Lowest level of a dodecomino with free and repulsive walls

· A B · ·
· C D · ·
E F G H I
· J K L ·

In the union of these 12 unit squares, a particle has the energy ∫|∇ψ|² + ∮αψ², so that ∂ψ/∂n + αψ = 0 on the boundary. Here α = 1 along the top of AB; and α = 0 (free, or Neumann) on every other wall. Bound the lowest eigenvalue λ, in the continuum. How does λ respond to a change of one wall?

Bounds are rounded outwards (lower ones down, upper ones up). Gaps come from the printed bounds.

A constant ψ gives λ ≤ (1×2)/12 = 1/6. Along a straight run of squares, the energy per unit probability is at least the lowest level of an interval with the same length and end coefficients.

direction | runs | length | α at the ends | level ≥
along x | AB, CD | 2 | 0, 0 | 0
along x | EFGHI | 5 | 0, 0 | 0
along x | JKL | 3 | 0, 0 | 0
along y | ACFJ, BDGK | 4 | 0, 1 | 0.0999
along y | E, I | 1 | 0, 0 | 0
along y | HL | 2 | 0, 0 | 0

No square's two runs are cheaper than E's, so slicing gives only λ ≥ 0.

From above, try a piecewise bilinear ψ with these corner values:

 ·  5  5  5  ·  ·
 · 10 10 10  ·  ·
16 14 14 15 18 18
15 16 16 17 17 18
 · 16 17 17 17  ·

Summed over A to L, ∫|∇ψ|² = (150 + 150 + 96 + 124 + 12 + 24 + 30 + 24 + 4 + 4 + 4 + 0)/6 = 311/3 and ∫ψ² = (2100 + 2100 + 5232 + 5464 + 8376 + 8112 + 8664 + 10110 + 11344 + 9508 + 10102 + 10404)/36 = 22879/9. The integral of ψ² is 50 where α = 1. So λ ≤ 1383/22879 ≤ 0.06045.

Hersch's method gives each shared edge its own number p, and adds p∫ψ² over that edge to the energy on one side and −p∫ψ² on the other, which changes nothing in total. Each square then separates into intervals with these Robin coefficients at their ends (α at walls), and λ is at least the lowest square's level. The table gives each interval's two coefficients and its ground state, with rounded constants and coordinates measured within the square, and adds up the exact levels, each rounded down.

square | x ends: ground state | y ends: ground state | level ≥
A | (0, −0.005): cosh(0.0708x) | (−0.463, 1): sin(0.250(1−y) + 0.25) | −0.0051 + 0.0627 = 0.0576
B | (0.005, 0): cos(0.0707(1−x)) | (−0.469, 1): sin(0.229(1−y) + 0.23) | 0.0049 + 0.0526 = 0.0575
C | (0, −0.02): cosh(0.142x) | (−0.26, 0.463): sin(0.278(1−y) + 0.54) | −0.0202 + 0.0773 = 0.0571
D | (0.02, 0): cos(0.141(1−x)) | (−0.292, 0.469): sin(0.194(1−y) + 0.39) | 0.0198 + 0.0378 = 0.0576
E | (0, 0.058): cos(0.239x) | (0, 0): 1 | 0.0568
F | (−0.058, −0.025): cosh(0.290(1−x) − 0.087) | (−0.088, 0.26): cos(0.375y + 0.23) | −0.0839 + 0.1409 = 0.0570
G | (0.025, −0.144): cosh(0.357x + 0.070) | (−0.072, 0.292): cos(0.430y + 0.17) | −0.1277 + 0.1852 = 0.0575
H | (0.144, −0.058): cos(0.275x − 0.48) | (−0.018, 0): cosh(0.135(1−y)) | 0.0754 − 0.0182 = 0.0572
I | (0.058, 0): cos(0.239(1−x)) | (0, 0): 1 | 0.0568
J | (0, −0.028): cosh(0.168x) | (0, 0.088): cos(0.292y) | −0.0283 + 0.0854 = 0.0571
K | (0.028, −0.04): cosh(0.115x + 0.25) | (0, 0.072): cos(0.265y) | −0.0132 + 0.0703 = 0.0571
L | (0.04, 0): cos(0.199(1−x)) | (0, 0.018): cos(0.134y) | 0.0394 + 0.0178 = 0.0572

Hence λ ≥ 0.0568, set by E and I. Subdividing tightens this. Each row below uses the optimal p on its grid for the lower bound, and Rayleigh–Ritz with piecewise biquadratic functions for the upper one. Graded parts grow as 1:3:5:… from both ends.

parts per side | numbers p | functions | lower | upper | gap/upper | time
1 | 15 | 67 | 0.0572 | 0.0586 | 2.4% | 8 ms
2 equal | 78 | 229 | 0.05789 | 0.05841 | 0.89% | 20 ms
4 graded | 348 | 841 | 0.05818 | 0.05834 | 0.27% | 40 ms
8 graded | 1464 | 3217 | 0.058281 | 0.058321 | 0.069% | 0.1 s
16 graded | 6000 | 12577 | 0.0583080 | 0.0583180 | 0.017% | 0.5 s

With a single wall changed, the same two methods give these enclosures of λ, for six of the twelve walls.

wall | α | lower | upper
bottom of JKL | 0 → ∞ | 0.3397 | 0.3399
right of BD | 0 → ∞ | 0.1777 | 0.1843
top of E | 0 → ∞ | 0.1436 | 0.1462
left of AC | 0 → ∞ | 0.1516 | 0.1547
left of J | 0 → ∞ | 0.1858 | 0.1886
bottom of I | 0 → ∞ | 0.1655 | 0.1691